Bounds on the lowest ²Σu⁺ and ⁴Πg levels of Li₂³⁺ beside a charge −1/2 (line, R = 0.6 bohr)

Three electrons move in the continuum around fixed point charges: Li(1), X and Li(2) lie on a line in that order, with spacing R, where R = 0.6. In atomic units Ĥ = h₁ + h₂ + h₃ + 1/r₁₂ + 1/r₁₃ + 1/r₂₃, with h = −∇²/2 − 3/r_Li(1) + (1/2)/r_X − 3/r_Li(2). Energies omit the Coulomb energy among the centres, −2·(3/2)/0.6 + 9/1.2 = 2.5. The point group is D∞h, of whose rotations about the z axis only multiples of 45° are used to sort the states. In each of the sectors ²Σu⁺ (transforming like z) and ⁴Πg (transforming like xz), the levels are E₀ ≤ E₁ ≤ …, with each multiplet counted once. Enclose E₀.

Bounds are rounded outwards (lower ones and ρ down, upper ones up). Percentage gaps come from the printed numbers.

The simplest bound drops the negative charge, which only repels the electrons, and unites the other centres. With the hydrogen-like g_A = −∇²/2 − 6/r_A, h ≥ (1/2)g_Li(1) + (1/2)g_Li(2), so dropping the electrons' own repulsion and filling each g's shells gives at least −40.5 for doublets (1s² 2s) and −27 for quartets (1s 2s 2p). The states of h below −0.78 are counted by the eigenvalues above 1 of its Birman–Schwinger kernel. Expanding that in 1950 Sturmians, with a bound on the rest, shows that eigenvalue number 30 is at most 0.969, so there are only 29: 5×σg + 4×σu + 4×πu + 2×πg + 2×δg + δu + φu. Gaussian orbitals |i⟩ approximate those, and 2×σg + πg + σu + πu more allow for correlation. Bounds on their residuals prove h ≥ Σ eᵢ|i⟩⟨i| − 0.78(1 − P), where P projects on all 36. These are the main ones used below, with their radius about the centre of |charge|, their mean inverse distance from each kind of centre (which shows where they sit) and their e:

orbital | √⟨r²⟩ | ⟨1/r_Li(1)⟩ | ⟨1/r_X⟩ | e
1σg | 0.764 | 1.90 | 1.71 | −6.640
1σu | 0.866 | 2.00 | 1.39 | −5.599
1πu | 1.37 | 0.85 | 0.93 | −2.795
2σg | 1.91 | 0.71 | 0.71 | −2.325
2σu | 2.2 | 0.67 | 0.58 | −1.938
1πg | 2.0 | 0.64 | 0.63 | −1.750
1δg | 2.3 | 0.51 | 0.53 | −1.510
2πu | 3.0 | 0.45 | 0.47 | −1.375
3σu | 4.2 | 0.35 | 0.33 | −1.029
3πu | 3.3 | 0.36 | 0.36 | −0.973
4πu | 5.2 | 0.27 | 0.28 | −0.814

Without repulsion a configuration has its bare energy, the sum of its e. Bazley's projection restores part of the repulsion: by Cauchy–Schwarz, 1/r₁₂ is at least the operator that is (Q r₁₂ Q)⁻¹ on a set Q of orbital pairs and 0 elsewhere. One use of it is to split Ĥ into pairs, as half the sum of hᵢ + hⱼ + 2/rᵢⱼ. Each term is then above −10.683 (³Σu⁺) as a triplet and −11.117 (¹Σg⁺) as a singlet. That gives (3/4)(−10.683 − 11.117) ≥ −16.350 for doublets, which have on average 3/2 pairs of each kind, and (3/2)(−10.683) ≥ −16.025 for quartets, whose three pairs are all triplets. With the three projected repulsions kept together, a state with an electron outside P is only known to lie above the other two electrons' bound plus that electron's −0.78. That is a ceiling on the bounds, at −12.109 − 0.78 = −12.889 for doublets and −11.451 − 0.78 = −12.231 for quartets. With all pairs in Q, the sectors with the lowest bounds are:

sector | lowest configuration | bare | configurations | E₀ ≥
²Σu⁺ | (1σg)² 1σu | −6.640 − 6.640 − 5.599 = −18.879 | 840 | −15.672
²Σg⁺ | 1σg (1σu)² | −6.640 − 5.599 − 5.599 = −17.838 | 863 | −14.694
²Πu | (1σg)² 1πu | −6.640 − 6.640 − 2.795 = −16.075 | 1303 | −13.483
²Πg | 1σg 1σu 1πu | −6.640 − 5.599 − 2.795 = −15.034 | 1259 | ceiling
²Δg | (1σg)² 1δg | −6.640 − 6.640 − 1.510 = −14.790 | 983 | ceiling
⁴Πg | 1σg 1σu 1πu | −6.640 − 5.599 − 2.795 = −15.034 | 598 | −12.848
⁴Σu⁺ | 1σg 1σu 2σg | −6.640 − 5.599 − 2.325 = −14.564 | 358 | −12.685
⁴Σg⁺ | 1σg 1σu 2σu | −6.640 − 5.599 − 1.938 = −14.177 | 342 | −12.416
⁴Πu | 1σg 1σu 1πg | −6.640 − 5.599 − 1.750 = −13.989 | 592 | ceiling
⁴Δu | 1σg 1σu 1δg | −6.640 − 5.599 − 1.510 = −13.749 | 440 | ceiling

The next bare energies in ²Σu⁺ are (1σg)² 2σu at −15.218, 1σg 1σu 2σg at −14.564 and (1σg)² 3σu at −14.309. The next bare energies in ⁴Πg are 1σg 1σu 2πu at −13.614, 1σg 1σu 3πu at −13.212 and 1σg 1σu 4πu at −13.053. With Q limited to pairs of the lowest orbitals (35 s in all), the ceiling and the first two levels' bounds are:

orbitals | ²Σu⁺ ceiling | E₀ ≥ | E₁ ≥ | ⁴Πg ceiling | E₀ ≥ | E₁ ≥
2 | −12.983 | −15.946 | −14.142 | −12.287 | −14.303 | −12.883
4 | −12.977 | −15.939 | −14.136 | −12.287 | −12.986 | −12.883
5 | −12.958 | −15.911 | −14.117 | −12.280 | −12.974 | −12.876
7 | −12.953 | −15.867 | −13.203 | −12.267 | −12.959 | −12.863
13 | −12.951 | −15.861 | −13.201 | −12.266 | −12.927 | −12.460
17 | −12.944 | −15.841 | −13.147 | −12.261 | −12.920 | −12.455
29 | −12.943 | −15.838 | −13.145 | −12.261 | −12.912 | ceiling
31 | −12.912 | −15.763 | −13.107 | −12.241 | −12.890 | ceiling
36 | −12.889 | −15.672 | −13.067 | −12.231 | −12.848 | ceiling

For a normalized ψ of K symmetrized correlated Gaussians, λ = ⟨Ĥ⟩ is an upper bound and r = (Ĥ − λ)ψ is the residual. If λ < ρ ≤ E₁, then (Ĥ − E₀)(Ĥ − ρ) ≥ 0, which gives Temple's E₀ ≥ λ − ‖r‖²/(ρ − λ). Even with half its kinetic energy, h is certified to stay above −11.5. So with T the electrons' kinetic energy and any s > 0, Ĥ + c ≥ (T + s)/2 for c = 34.5 + s/2. Dividing the product by Ĥ + c discounts the residual's short wavelengths, and gives the weighted bound E₀ ≥ λ − μ(ρ + c)/(ρ − λ) for a certified μ ≥ 2⟨r|(T + s)⁻¹|r⟩. Both norms are rounded up far enough to cover the rounding of λ.

²Σu⁺ has ρ = −13.067, s = 10 and c = 39.5:

K | λ | ‖r‖² | μ | Temple's bound | weighted bound | seconds
4 | −15.289 | 41.7 | 0.336 | −34.1 | −19.287 | 0.1
8 | −15.427 | 29.8 | 0.130 | −28.1 | −16.884 | 0.3
16 | −15.478 | 20.7 | 0.0438 | −24.07 | −15.959 | 1.0
32 | −15.496 | 12.0 | 0.0132 | −20.44 | −15.640 | 3.1
64 | −15.5015 | 4.97 | 0.00264 | −17.55 | −15.5302 | 14
128 | −15.50250 | 2.34 | 0.000499 | −16.464 | −15.50792 | 47
256 | −15.502676 | 1.36 | 8.94×10⁻⁵ | −16.062 | −15.503647 | 190

In the last row ρ − λ = 2.435676, so the weighted bound subtracts 8.94×10⁻⁵·26.433/2.435676 ≤ 0.000971.

⁴Πg has ρ = −12.231, s = 10 and c = 39.5 (its Gaussians also reach ⁴Φg, which Bazley's bound puts above −12.231):

K | λ | ‖r‖² | μ | Temple's bound | weighted bound | seconds
2 | −12.526 | 44.6 | 0.422 | −163.8 | −51.535 | 0.2
4 | −12.690 | 28.8 | 0.165 | −75.5 | −22.493 | 0.4
8 | −12.769 | 20.4 | 0.0698 | −50.7 | −16.307 | 0.9
16 | −12.799 | 12.1 | 0.0205 | −34.2 | −13.784 | 2.6
32 | −12.809 | 6.42 | 0.00539 | −24.0 | −13.064 | 7.2
64 | −12.8116 | 3.56 | 0.00131 | −18.95 | −12.8732 | 23
128 | −12.8121 | 1.65 | 0.000329 | −15.66 | −12.8276 | 86

In the last row ρ − λ = 0.5811, so the weighted bound subtracts 0.000329·27.269/0.5811 ≤ 0.0155.

Here are the lower bounds together. In brackets is each one's gap to the best upper bound, relative to the ionization energy (the ion's ground energy, from a separate trial function, less this level's upper bound: −12.057 + 15.502 = 3.445 for ²Σu⁺) and the mean electron repulsion (2.065 for ⁴Πg).

method | ²Σu⁺ | ⁴Πg
united positive centres | −40.5 (726%) | −27 (687%)
bare | −18.879 (98%) | −15.034 (108%)
pairs | −16.350 (25%) | −16.025 (156%)
Bazley, 36 orbitals | −15.672 (4.9%) | −12.848 (1.7%)
Temple | −16.062 (16%) | −15.66 (138%)
weighted | −15.503647 (0.028%) | −12.8276 (0.75%)
E₀ ∈ | [−15.503647, −15.502676] | [−12.8276, −12.8121]

⁴Πg − ²Σu⁺ is in [2.675076, 2.691547], and the first row whose bound on ⁴Πg proves that order is "bare". The lowest doublet is ²Σu⁺, as the same methods give ²Σg⁺ ≥ −14.694, ²Πu ≥ −13.483 and at least −12.889 in every other sector. The lowest quartet is ⁴Πg, as the same methods give ⁴Σu⁺ ≥ −12.685, ⁴Σg⁺ ≥ −12.416 and at least −12.231 in every other sector. The last trial functions have these means, which are not bounds (Σ runs over the electrons or their pairs, and equivalent centres are averaged):

state | kinetic energy | r₁₂ | Σ1/rᵢⱼ | Σ1/r_Li(1) | Σ1/r_X
²Σu⁺ | 11.703 | 1.23 | 3.177 | 5.442 | 4.537
⁴Πg | 10.392 | 1.70 | 2.065 | 4.524 | 3.754